Bounds on the lowest ²Σ⁺ and ⁴Σ⁺ levels of HeH₃²⁺ (line with spacings R, 3R/2 and R, R = 1.5 bohr)

Three electrons move in the continuum around fixed nuclei: He, H(1), H(2) and H(3) lie on a line in that order, with spacings R, 3R/2 and R, where R = 1.5. In atomic units Ĥ = h₁ + h₂ + h₃ + 1/r₁₂ + 1/r₁₃ + 1/r₂₃, with h = −∇²/2 − 2/r_He − 1/r_H(1) − 1/r_H(2) − 1/r_H(3). Energies omit the nuclear repulsion, 1/1.5 + 2/1.5 + 1/2.25 + 1/3.75 + 2/3.75 + 2/5.25 ≈ 3.625. The point group is C∞v, of whose rotations about the z axis only multiples of 45° are used to sort the states. In each of the sectors ²Σ⁺ (totally symmetric) and ⁴Σ⁺, the levels are E₀ ≤ E₁ ≤ …, with each multiplet counted once. Enclose E₀.

Bounds are rounded outwards (lower ones and ρ down, upper ones up). Percentage gaps come from the printed numbers.

The simplest bound unites the centres. With the hydrogen-like g_A = −∇²/2 − 5/r_A, h = (2/5)g_He + (1/5)g_H(1) + (1/5)g_H(2) + (1/5)g_H(3), so dropping the repulsion and filling each g's shells gives at least −28.125 for doublets (1s² 2s) and −18.75 for quartets (1s 2s 2p). The states of h below −0.77 are counted by the eigenvalues above 1 of its Birman–Schwinger kernel. Expanding that in 1540 Sturmians, with a bound on the rest, shows that eigenvalue number 18 is at most 0.969, so there are only 17: 7×σ + 4×π + δ. Gaussian orbitals |i⟩ approximate those, and 4×σ + 3×π more allow for correlation. Bounds on their residuals prove h ≥ Σ eᵢ|i⟩⟨i| − 0.77(1 − P), where P projects on all 27. These are the main ones used below, with their radius about the centre of charge, their mean inverse distance from each kind of centre (which shows where they sit) and their e:

orbital | √⟨r²⟩ | ⟨1/r_He⟩ | ⟨1/r_H(1)⟩ | ⟨1/r_H(2)⟩ | ⟨1/r_H(3)⟩ | e
1σ | 2.10 | 1.91 | 0.78 | 0.29 | 0.20 | −3.1760
2σ | 1.86 | 0.50 | 0.78 | 0.85 | 0.50 | −2.1983
3σ | 2.30 | 0.53 | 0.79 | 0.74 | 0.67 | −1.9191
1π | 2.42 | 0.55 | 0.56 | 0.34 | 0.23 | −1.4739
4σ | 3.1 | 0.36 | 0.48 | 0.62 | 0.77 | −1.3358
5σ | 3.4 | 0.51 | 0.40 | 0.33 | 0.25 | −1.2212
1δ | 3.5 | 0.32 | 0.35 | 0.29 | 0.23 | −0.9263

Without repulsion a configuration has its bare energy, the sum of its e. Bazley's projection restores part of the repulsion: by Cauchy–Schwarz, 1/r₁₂ is at least the operator that is (Q r₁₂ Q)⁻¹ on a set Q of orbital pairs and 0 elsewhere. One use of it is to split Ĥ into pairs, as half the sum of hᵢ + hⱼ + 2/rᵢⱼ. Each term is then above −4.770 (³Σ⁺) as a triplet and −4.786 (¹Σ⁺) as a singlet. That gives (3/4)(−4.770 − 4.786) ≥ −7.167 for doublets, which have on average 3/2 pairs of each kind, and (3/2)(−4.770) ≥ −7.155 for quartets, whose three pairs are all triplets. With the three projected repulsions kept together, a state with an electron outside P is only known to lie above the other two electrons' bound plus that electron's −0.77. That is a ceiling on the bounds, at −5.381 − 0.77 = −6.151 for doublets and −5.041 − 0.77 = −5.811 for quartets. With all pairs in Q, the sectors with the lowest bounds are:

sector | lowest configuration | bare | configurations | E₀ ≥
²Σ⁺ | (1σ)² 2σ | −3.1760 − 3.1760 − 2.1983 = −8.5503 | 1039 | −6.944
²Π | (1σ)² 1π | −3.1760 − 3.1760 − 1.4739 = −7.8259 | 1358 | ceiling
²Δ | (1σ)² 1δ | −3.1760 − 3.1760 − 0.9263 = −7.2783 | 759 | ceiling
⁴Σ⁺ | 1σ 2σ 3σ | −3.1760 − 2.1983 − 1.9191 = −7.2934 | 417 | −6.186
⁴Π | 1σ 2σ 1π | −3.1760 − 2.1983 − 1.4739 = −6.8482 | 616 | ceiling
⁴Δ | 1σ 2σ 1δ | −3.1760 − 2.1983 − 0.9263 = −6.3006 | 335 | ceiling
⁴Σ⁻ | 1σ (1π)² | −3.1760 − 1.4739 − 1.4739 = −6.1238 | 340 | ceiling

The next bare energies in ²Σ⁺ are (1σ)² 3σ at −8.2711, (1σ)² 4σ at −7.6878 and (1σ)² 5σ at −7.5732. The next bare energies in ⁴Σ⁺ are 1σ 2σ 4σ at −6.7101, 1σ 2σ 5σ at −6.5955 and 1σ 3σ 4σ at −6.4309. With Q limited to pairs of the lowest orbitals (23 s in all), the ceiling and the first two levels' bounds are:

orbitals | ²Σ⁺ ceiling | E₀ ≥ | E₁ ≥ | ⁴Σ⁺ ceiling | E₀ ≥ | E₁ ≥
2 | −6.242 | −7.391 | −7.015 | −5.866 | −6.963 | −6.432
3 | −6.233 | −7.037 | −6.799 | −5.817 | −6.383 | −6.268
5 | −6.230 | −7.034 | −6.795 | −5.817 | −6.383 | −6.268
7 | −6.214 | −7.015 | −6.503 | −5.815 | −6.221 | −6.058
12 | −6.207 | −7.006 | −6.495 | −5.814 | −6.218 | −5.934
17 | −6.205 | −7.004 | −6.490 | −5.813 | −6.213 | ceiling
21 | −6.194 | −6.993 | −6.477 | −5.812 | −6.200 | ceiling
27 | −6.151 | −6.944 | −6.419 | −5.811 | −6.186 | ceiling

For a normalized ψ of K symmetrized correlated Gaussians, λ = ⟨Ĥ⟩ is an upper bound and r = (Ĥ − λ)ψ is the residual. If λ < ρ ≤ E₁, then (Ĥ − E₀)(Ĥ − ρ) ≥ 0, which gives Temple's E₀ ≥ λ − ‖r‖²/(ρ − λ). Even with half its kinetic energy, h is certified to stay above −6.1. So with T the electrons' kinetic energy and any s > 0, Ĥ + c ≥ (T + s)/2 for c = 18.3 + s/2. Dividing the product by Ĥ + c discounts the residual's short wavelengths, and gives the weighted bound E₀ ≥ λ − μ(ρ + c)/(ρ − λ) for a certified μ ≥ 2⟨r|(T + s)⁻¹|r⟩. Both norms are rounded up far enough to cover the rounding of λ.

²Σ⁺ has ρ = −6.419, s = 5 and c = 20.8:

K | λ | ‖r‖² | μ | Temple's bound | weighted bound | seconds
4 | −6.710 | 6.92 | 0.208 | −30.5 | −16.990 | 0.09
8 | −6.806 | 4.66 | 0.0900 | −18.9 | −10.151 | 0.2
16 | −6.845 | 2.89 | 0.0410 | −13.63 | −8.230 | 0.5
32 | −6.864 | 1.87 | 0.0143 | −11.07 | −7.327 | 1.8
64 | −6.870 | 1.34 | 0.00518 | −9.85 | −7.036 | 6.1
128 | −6.8723 | 0.698 | 0.00131 | −8.42 | −6.9139 | 24
256 | −6.87291 | 0.353 | 0.000302 | −7.651 | −6.88248 | 100

In the last row ρ − λ = 0.45391, so the weighted bound subtracts 0.000302·14.381/0.45391 ≤ 0.00957.

⁴Σ⁺ has ρ = −5.811, s = 5 and c = 20.8:

K | λ | ‖r‖² | μ | Temple's bound | weighted bound | seconds
4 | −6.004 | 4.56 | 0.144 | −29.7 | −17.188 | 0.2
8 | −6.097 | 4.02 | 0.0831 | −20.2 | −10.453 | 0.3
16 | −6.138 | 2.81 | 0.0432 | −14.74 | −8.119 | 0.9
32 | −6.159 | 2.14 | 0.0176 | −12.31 | −6.918 | 2.5
64 | −6.167 | 1.27 | 0.00562 | −9.74 | −6.404 | 8.4
128 | −6.1698 | 0.600 | 0.00147 | −7.85 | −6.2313 | 32
256 | −6.1704 | 0.374 | 0.000361 | −7.22 | −6.1855 | 110

In the last row ρ − λ = 0.3594, so the weighted bound subtracts 0.000361·14.989/0.3594 ≤ 0.0151.

Here are the lower bounds together. In brackets is each one's gap to the best upper bound, relative to the ionization energy (the ion's ground energy, from a separate trial function, less this level's upper bound: −5.321 + 6.872 = 1.551 for ²Σ⁺) and the mean electron repulsion (1.067 for ⁴Σ⁺).

method | ²Σ⁺ | ⁴Σ⁺
united centres | −28.125 (1370%) | −18.75 (1179%)
bare | −8.5503 (108%) | −7.2934 (105%)
pairs | −7.167 (19%) | −7.155 (92%)
Bazley, 27 orbitals | −6.944 (4.6%) | −6.186 (1.5%)
Temple | −7.651 (50%) | −7.22 (98%)
weighted | −6.88248 (0.62%) | −6.1855 (1.4%)
E₀ ∈ | [−6.88248, −6.87291] | [−6.1855, −6.1704]

⁴Σ⁺ − ²Σ⁺ is in [0.68741, 0.71208], and the first row whose bound on ⁴Σ⁺ proves that order is "Bazley, 27 orbitals". Adding at least 3.625 for the centres puts ²Σ⁺ above −3.258, at least 0.089 above separated ground-state He + H + H⁺ + H⁺ (at most −(2 − 5/16)² − 1/2 ≤ −3.347, by a screened 1s² trial function). Adding at least 3.625 for the centres puts ⁴Σ⁺ above −2.561, at least 0.439 above separated ground-state He⁺ + H + H + H⁺ (−2 − 1/2 − 1/2 = −3). The lowest doublet is ²Σ⁺, as the same methods give at least −6.151 in every other sector. The lowest quartet is ⁴Σ⁺, as the same methods give at least −5.811 in every other sector. The last trial functions have these means, which are not bounds (Σ runs over the electrons or their pairs, and equivalent centres are averaged):

state | kinetic energy | r₁₂ | Σ1/rᵢⱼ | Σ1/r_He | Σ1/r_H(1) | Σ1/r_H(2) | Σ1/r_H(3)
²Σ⁺ | 3.668 | 3.24 | 1.447 | 3.505 | 2.017 | 1.662 | 1.298
⁴Σ⁺ | 3.822 | 3.44 | 1.067 | 2.813 | 2.154 | 1.754 | 1.526